Effective mass along ∇z from the ground state's density, in a body-centred orthorhombic lattice with space group Iba2

In the infinite continuum, H = −∇² + (∇²√ρ)/√ρ has ground state √ρ, where

ρ = 1 + 0.6 C₁ + 0.6 C₂ + 0.3 C₃
C₁ = cos x cos y
C₂ = sin 2x sin y sin z
C₃ = sin 2z

The coordinates are the phases of the reciprocal basis vectors, in which ∇² = ∂x² + 1.5∂y² + 2∂z². For small k along ∇z the lowest band is φ|k|². Bound φ = m/m*, which is also a mean-field condensate's superfluid fraction at this density.

Bounds and percentage ranges are rounded outwards (lower limits down, upper ones up). Percentages come from the printed numbers.

For periodic u, the state √ρ exp(iκ(z + u)) has energy κ²J, where J = ⟨ρ|∇(z + u)|²⟩ is a mean over the cell. The best u is exact to order κ², so φ = min J/2. Subdividing the cell proves 0.04 ≤ ρ ≤ 1.96, so φ ≥ 0.04. By Cauchy–Schwarz, any conserved current also gives a lower bound. A uniform one gives φ ≥ 1/⟨1/ρ⟩ ≥ 0.70, and straight streamlines (Leggett) the mean of each line's harmonic mean, φ ≥ 0.87. At fixed z, ρ averages to 1 + 0.3 sin 2z, so the best u(z) gives the harmonic mean of that, φ ≤ 0.954.

Any u has a residual r = ∇·ρ∇(z + u), and correcting it would lower J by exactly ⟨r (−∇·ρ∇)⁻¹ r⟩. Replacing ρ there by its extremes puts the minimum between J − R/0.04 and J − R/1.96, where R = ⟨r (−∇²)⁻¹ r⟩. These twelve waves are needed, with −∇²f = tf:

wave | t | mean square
f₁ = sin 2x sin y cos z | 7.5 | 1/8
f₂ = cos 2z | 8 | 1/2
f₃ = sin 2x sin y sin z | 7.5 | 1/8
f₄ = sin 2z | 8 | 1/2
f₅ = sin x sin 2y cos z | 9 | 1/8
f₆ = cos x cos y cos 2z | 10.5 | 1/8
f₇ = cos 2y sin 2z | 14 | 1/4
f₈ = sin 3x sin 2y cos z | 17 | 1/8
f₉ = sin 2x sin y sin 3z | 23.5 | 1/8
f₁₀ = cos 4x sin 2z | 24 | 1/4
f₁₁ = cos 4x cos 2y sin 2z | 30 | 1/8
f₁₂ = sin 4z | 32 | 1/2

∇z·∇C₁ = 0, ∇z·∇C₂ = 2 f₁ and ∇z·∇C₃ = 4 f₂. So u = 0 has r = 1.2 f₁ + 1.2 f₂ and R = 1.2²×(1/8)/7.5 + 1.2²×(1/2)/8 ≈ 0.1140, giving −0.425 ≤ φ ≤ 0.971, which gains nothing from below. Next vary u in f₁ and f₂.

−∇·(C₁∇f₁) = (7/4) f₅ + (11/4) f₈
−∇·(C₂∇f₁) = (1/2) f₄ − (7/8) f₇ − (3/2) f₁₀ + (15/8) f₁₁
−∇·(C₃∇f₁) = (7/4) f₃ + (23/4) f₉
−∇·(C₁∇f₂) = 8 f₆
−∇·(C₂∇f₂) = −2 f₃ + 6 f₉
−∇·(C₃∇f₂) = 8 f₁₂

With coefficients c₁ and c₂, J = 2 − 0.3 c₁ − 1.2 c₂ + 0.9375 c₁² + 4 c₂². Near its minimum, u = 0.16 f₁ + 0.15 f₂ has J ≈ 1.886 and
r = 0.096 f₃ − 0.048 f₄ − 0.168 f₅ − 0.72 f₆ + 0.084 f₇ − 0.264 f₈ − 0.816 f₉ + 0.144 f₁₀ − 0.18 f₁₁ − 0.36 f₁₂.
Then R ≈ 0.0134 (its largest parts being 46% from f₆, 26% from f₉ and 15% from f₁₂), so 0.77 ≤ φ ≤ 0.94. The best u has the symmetry of ∇z·∇ρ, and all such waves up to a cutoff give:

symmetrized waves in u | J/2 ≤ | φ ≥ | φ ≤ | width/(1 − φ) | time
7 with t ≤ 8 | 0.95 | 0.77 | 0.94 | 252% | 1 ms
17 with t ≤ 14 | 0.939 | 0.842 | 0.938 | 142% | 0.9 ms
40 with t ≤ 25 | 0.937 | 0.887 | 0.936 | 73% | 1 ms
91 with t ≤ 44 | 0.934 | 0.921 | 0.934 | 19% | 2 ms
202 with t ≤ 75 | 0.9329 | 0.9296 | 0.9328 | 4.7% | 6 ms
446 with t ≤ 129 | 0.93264 | 0.93179 | 0.93262 | 1.2% | 14 ms

So 1.07224 ≤ m*/m ≤ 1.07321. The table's percentages take 1 − φ as 0.06738. Second order in ρ − 1 gives 1 − 0.1140/2, which is provably too high, by 15% to 17% of 1 − φ. Along ∇x, φ lies in [0.9325, 0.9328]. Along ∇y, φ lies in [0.9285, 0.9287], so that direction is heavier.

Changing the modulation gives:

ρ | second order | certified φ
1 + 0.3 C₁ + 0.3 C₂ + 0.15 C₃ | 0.9858 | [0.9852, 0.9853]
1 + 0.6 C₂ + 0.3 C₃ | 0.9430 | [0.9391, 0.9392]
1 + 0.6 C₁ + 0.3 C₃ | 0.9550 | [0.9492, 0.9493]
1 + 0.6 C₁ + 0.6 C₂ | 0.9880 | [0.9870, 0.9871]